Is there a complete gap above band 2 of a face-centred cubic lattice with space group Fm3̄m?

An atom in the infinite continuum has H = −∇² + V with

V = −3 cos x cos y cos z + 0.8 (cos 2x + cos 2y + cos 2z).

Lengths are in units of a/2π and energies of (2πħ/a)²/2m, for a cube of side a. Reciprocal vectors G = (h, j, l) have integer entries that are all even or all odd, and |G|² = h² + j² + l². Bound Δ = min E₃(k) − max E₂(k), over the whole Brillouin zone of the primitive cell.

Bounds are rounded outwards (lower ones down, upper ones up), and squared distances are rounded up. Percentages and bounds on Δ come from the printed numbers, unless marked “before rounding” or “by slope”.

Term by term V ≥ −(3×1 + 0.8×3) = −5.4, and subdividing the cell proves V ≥ v = −2.41. Treated as separate oscillators (uncertified), the wells give Δ ≈ 2.5.

well at (in units of π) | per primitive cell | V | curvatures κ | quanta √(2κ) | lowest level
(1/2, 1/2, 1/2) | 2 | −2.40 | 3.20, 3.20, 3.20 | 2.53, 2.53, 2.53 | 1.40

Symmetry and time reversal leave 1/48 of the zone, a polyhedron with corners Γ = (0, 0, 0), L = (1/2, 1/2, 1/2), X = (1, 0, 0), U = (1, 1/4, 1/4), K = (3/4, 3/4, 0) and W = (1, 1/2, 0), where |k|² ≤ 5/4. Plane waves up to a cutoff give upper bounds. On the rest H(k) ≥ d(G) = (|G| − |k|max)² − 2.41. If every d exceeds 2.6, subtracting Σ V|G⟩⟨G|V/(d − 2.6) over them (Schur) gives a lower matrix, whose levels below 2.6 are lower bounds at every k. Where a coarse search puts the edges, the two matrices give:

G² up to | waves | least d | E₂ at Γ | E₃ at W
8 | 27 | (√11 − 1.12)² − 2.41 ≈ 2.4 | ≤ 1.801, no lower bound | ≤ 0.832, no lower bound
16 | 65 | (√19 − 1.12)² − 2.41 ≈ 8.1 | [1.7314, 1.7332] | [0.7943, 0.7965]
27 | 169 | (√32 − 1.12)² − 2.41 ≈ 18.2 | [1.732603, 1.732607] | [0.795576, 0.795586]

With 169 waves, the symmetry points and corners show that Δ ≤ 0.796 − 1.732 = −0.936:

k | levels for V = 0 | lower bands, roughly | E₂ | E₃
Γ | 0, 3 (×8) | −0.38 | [1.732, 1.733] | [2.490, 2.491]
L | 3/4 (×2), 11/4 (×6) | 0.21 | [0.437, 0.438] | [1.896, 1.897]
X | 1 (×2), 2 (×4) | 0.37 | [0.764, 0.765] | [1.060, 1.061]
W | 5/4 (×4) | 0.60 | [0.598, 0.599] | [0.795, 0.796]
U | 9/8 (×3) | 0.49 | [0.581, 0.582] | [0.947, 0.948]

In between, use that H(k) − |k|² is affine in k. Cut the domain into eight cells and freeze the two lowest states of each centre. Their top Ritz value is at least E₂ and convex in k, so the corners prove E₂ ≤ 2.183:

corners (worst 6 cells) | top Ritz value there
Γ, L, (1/2, 1/8, 1/8), (1/2, 1/4, 0) | 2.183, 0.560, 1.177, 1.184
Γ, L, (3/8, 3/8, 0), (1/2, 1/4, 0) | 2.180, 0.586, 1.146, 1.167
Γ, X, U, (1/2, 1/4, 0) | 2.110, 1.160, 0.801, 1.149
(1/2, 1/4, 0), X, U, W | 1.301, 1.114, 0.628, 0.720
(1/2, 1/4, 0), L, U, W | 1.221, 0.547, 0.670, 0.735
(1/2, 1/8, 1/8), L, U, (1/2, 1/4, 0) | 1.202, 0.504, 0.699, 1.220

For E₃, cut the domain afresh, and in each cell add to the lower matrix a large multiple of the projector on the centre's two lowest states. That has rank two, so the least eigenvalue μ is still at most E₃. For any point c, μ − |k − c|² is concave in k, so its least value at the corners bounds the whole cell. With rounded entries this gives E₃ ≥ 0.685:

corners (worst 6 cells) | μ there | c | squared distance to c | least difference
(1/2, 1/4, 0), X, U, W | 1.346, 0.830, 0.894, 0.705 | (1, 0.38, 0) | 0.267, 0.145, 0.080, 0.015 | 0.685
(1/2, 1/8, 1/8), X, U, (1/2, 1/4, 0) | 1.615, 0.703, 0.821, 1.444 | (1, 0.01, 0.01) | 0.277, 0.001, 0.116, 0.308 | 0.702
Γ, L, U, W | 2.042, 1.883, 0.780, 0.718 | (1, 0.44, 0.06) | 1.198, 0.448, 0.073, 0.008 | 0.707
Γ, L, K, W | 2.053, 1.861, 0.875, 0.722 | W | 1.250, 0.500, 0.125, 0 | 0.722
(1/2, 0, 0), X, (3/4, 1/16, 1/16), (3/4, 1/8, 0) | 1.563, 0.752, 1.119, 1.095 | X | 0.250, 0, 0.071, 0.079 | 0.752
(1/2, 0, 0), (3/4, 1/8, 0), (1/2, 1/8, 1/8), (1/2, 1/4, 0) | 1.667, 1.104, 1.633, 1.527 | (3/4, 1/8, 0) | 0.079, 0, 0.079, 0.079 | 1.104

Conversely, E₂ ≥ 1.732603 at Γ and E₃ ≤ 0.7860 at about (1.000, 0.320, 0), found by the bisection below, so Δ ≤ −0.946603. The slack is the distance to that, as a share of its size. Now bisect the worst cell repeatedly, each half keeping its parent's bound if that is better. Here the corner values and distances aren't rounded. For comparison, the last column uses only that √(E + 2.41) has slope at most 1 in k, with at least as many cells.

cells | max E₂ ≤ | min E₃ ≥ | Δ ≥ | slack | time | Δ ≥, by slope
3 + 3 | 2.320 | 0.641 | −1.679 | 77% | 0.1 s | −5.602
8 + 8 | 2.183 | 0.689 | −1.494 | 58% | 0.3 s | −3.825
40 + 40 | 1.744 | 0.739 | −1.005 | 6.2% | 1.5 s | −2.028
200 + 200 | 1.7327 | 0.7845 | −0.9482 | 0.17% | 6.7 s | −1.329

So −0.9482 ≤ Δ ≤ −0.946603, and the bands overlap. Before rounding, the cutoff's uncertainty in the two levels behind the upper bound makes up under 1% of this interval. Discarding the cells whose bounds rule them out puts the maximum within 0.0011 of Γ and the minimum within 0.20 of (1, 0.32, 0), up to symmetry, so the overlap is indirect. The symmetry points and corners alone overestimate Δ by at least 0.795 − 1.733 + 0.9466 = 0.0086.

The same proof at other depths gives:

V scaled by | max E₂ | min E₃ | Δ
0.5 | [2.382, 2.383] | [1.040, 1.042] | [−1.343, −1.340]
1 | [1.732603, 1.7327] | [0.7845, 0.7860] | [−0.9482, −0.946603]
1.5 | [1.055, 1.056] | [0.500, 0.503] | [−0.556, −0.552]
2 | [0.354, 0.355] | [0.210, 0.213] | [−0.145, −0.141]